A spin glass with unequal bonds on the kagome lattice, repeating every 27 sites

The infinite kagome lattice consists of the integer points (x, y) with x and y not both even, with metric R² = x² + xy + y². Spins σ = ±1 have H = −Σ J σσ′, with bonds on the pairs at R² = 1. The couplings have periods (6,0) and (0,6). A cell's sites are a (1,0), b (3,0), c (5,0), d (0,1), e (1,1), f (2,1), g (3,1), h (4,1), i (5,1), j (1,2), k (3,2), l (5,2), m (0,3), n (1,3), o (2,3), p (3,3), q (4,3), r (5,3), s (1,4), t (3,4), u (5,4), v (0,5), w (1,5), x (2,5), y (3,5), z (4,5), A (5,5). Two letters name a bond, which may cross into the next cell. Unless listed, J = 1.

Sample 1: J = −1 on ad, aw, ax, di, dl, ej, fj, gh, hk, ko, lr, os; J = −2 on sw, uz, zA; J = 2 on ae, bf, gk, no, pq, qr, xy; J = −3 on bz, ef, il, mr; J = 3 on bg, by, ci, fg, jm.
Sample 2: J = −1 on bg, dl, ej, fj, il, pq, ty, uz, yz, zA; J = −2 on lr, no, os, pt, vw; J = 2 on ci, cv, de, ef, ns, sv, vA; J = −3 on ad, by, hi, jn, mu; J = 3 on ae, aw, ax, fg, gh, gk, hk, lq, mr, qt.
Sample 3: J = −1 on ax, by, cA, hi, jn, lr, wx; J = −2 on ae, il, sw, uz; J = 2 on aw, bf, ci, hk, op, os, tx, yz, zA; J = −3 on bz, fg, fj, gk, mn; J = 3 on de, di, ef, gh, ko, no, vw.
Sample 4: J = −1 on gk, no, qt; J = −2 on cv, hi, pt, zA; J = 2 on ad, ax, bg, by, bz, ej, fg, hk, kp, ns, ru, uA; J = −3 on uz; J = 3 on ae, aw, cA, de, fj, gh, il, ko, os, sv, xy, yz.

Bound each sample's ground-state energy per cell, E₀, over all configurations of the infinite lattice.

Per cell, E = −S + 2W, where S is the sum of the strengths |J|, and W is that sum over the broken (positive) terms. A loop with a negative product of J is frustrated: it must break a bond. If such loops are weighted so that those through each term add to at most its strength, their total weight is at most W. Those tried here repeat no letter, and loops must close in the infinite lattice.

Sample 1 has S = 82. Its shortest candidates have 3 terms (ade, byz, dil, efj, kop, lqr, mru, nos, svw), and the best weights give W ≥ 9. Breaking ad, di, ej, ko, lq, mu, ns, sv, yz in every cell would pay for these, but gives bghcAz no break. Allowing up to 6, 7, 8 terms (12, 43, 115 candidates) gives 10, 21/2, 11.
The certificate puts weight 1 on ade, byz, dil, efj, kop, lqr, mru, nos, svw, bghicAz, bgkhcvAz. So E₀ ≥ −82 + 2·11 = −60.
Setting σ = +1 only on a, d, e, h, j, l, m, n, o, s, z breaks ad, ch, dl, ej, hi, lq, mu, op, os, sv, yz, so W = 11 and E₀ = −60. The shortest loops proved 82% of W.

Sample 2 has S = 96. Its shortest candidates have 3 terms (ade, bfg, chi, jmn, lqr, mru, svw, txy), and the best weights give W ≥ 9. Breaking bf, ch, de, jm, qr, ru, sw, tx in every cell would pay for these, but gives fgkonj no break. Allowing up to 6, 7, 8 terms (14, 40, 104 candidates) gives 11, 12, 13.
The certificate puts weight 2 on ade; 1 on chi, jmn, lqr, mru, svw, aefbyx, fgkonj, hilqpk, bghicAz, optxwvs, lqtyzumr. So E₀ ≥ −96 + 2·13 = −70.
Setting σ = +1 only on b, d, i, j, m, o, p, r, z breaks bf, ci, de, ko, kp, mn, qr, ru, ty, vw, so W = 13 and E₀ = −70. The shortest loops proved 69% of W. A ground state can break terms with spare strength only at zero density, and here these are ad, aw, ax, by, cv, di, dl, ef, ej, fg, gh, gk, hk, jn, mr, mu, no, ns, os, pt, qt, uA, vA.

Sample 3 has S = 91. Its shortest candidates have 3 terms (ade, bfg, chi, cvA, dil, efj, ghk, lqr, svw, uzA), and the best weights give W ≥ 11. Breaking ad, bg, ch, cv, dl, ej, hk, lq, sv, uA in every cell would pay for these, but gives aefbyx no break. Allowing up to 6, 7, 8 terms (14, 44, 102 candidates) gives 12, 12, 13.
The certificate puts weight 2 on ghk; 1 on ade, bfg, chi, cvA, dil, efj, svw, uzA, aefbyx, qruzyt, defjmrli. So E₀ ≥ −91 + 2·13 = −65.
Setting σ = +1 only on g, h, j, m, r, u, v, w, and reversing all spins with each step of (0,6), breaks ae, bg, ch, ej, hk, il, qr, sv, uA, vA, so W = 13 and E₀ = −65. The shortest loops proved 85% of W.

Sample 4 has S = 96. Its shortest candidates have 3 terms (chi, cvA, ghk, nos), and the best weights give W ≥ 4. Breaking ch, gk, no, vA in every cell would pay for these, but gives adicvw no break. Allowing up to 6, 7 terms (8, 28 candidates) gives 7, 8.
The certificate puts weight 1 on cvA, nos, adicvw, bghcAz, optxws, fgkosnj, hilqtpk, hilrqpk. So E₀ ≥ −96 + 2·8 = −80.
Setting σ = +1 only on c, i, k, l, o, p, q, r, s, u, v, A, and reversing all spins with each step of (6,0), breaks ch, hk, ns, sw, vw, vA, so W = 8 and E₀ = −80. The shortest loops proved 50% of W.

All this took 0.4 s, with the cell's loops already listed.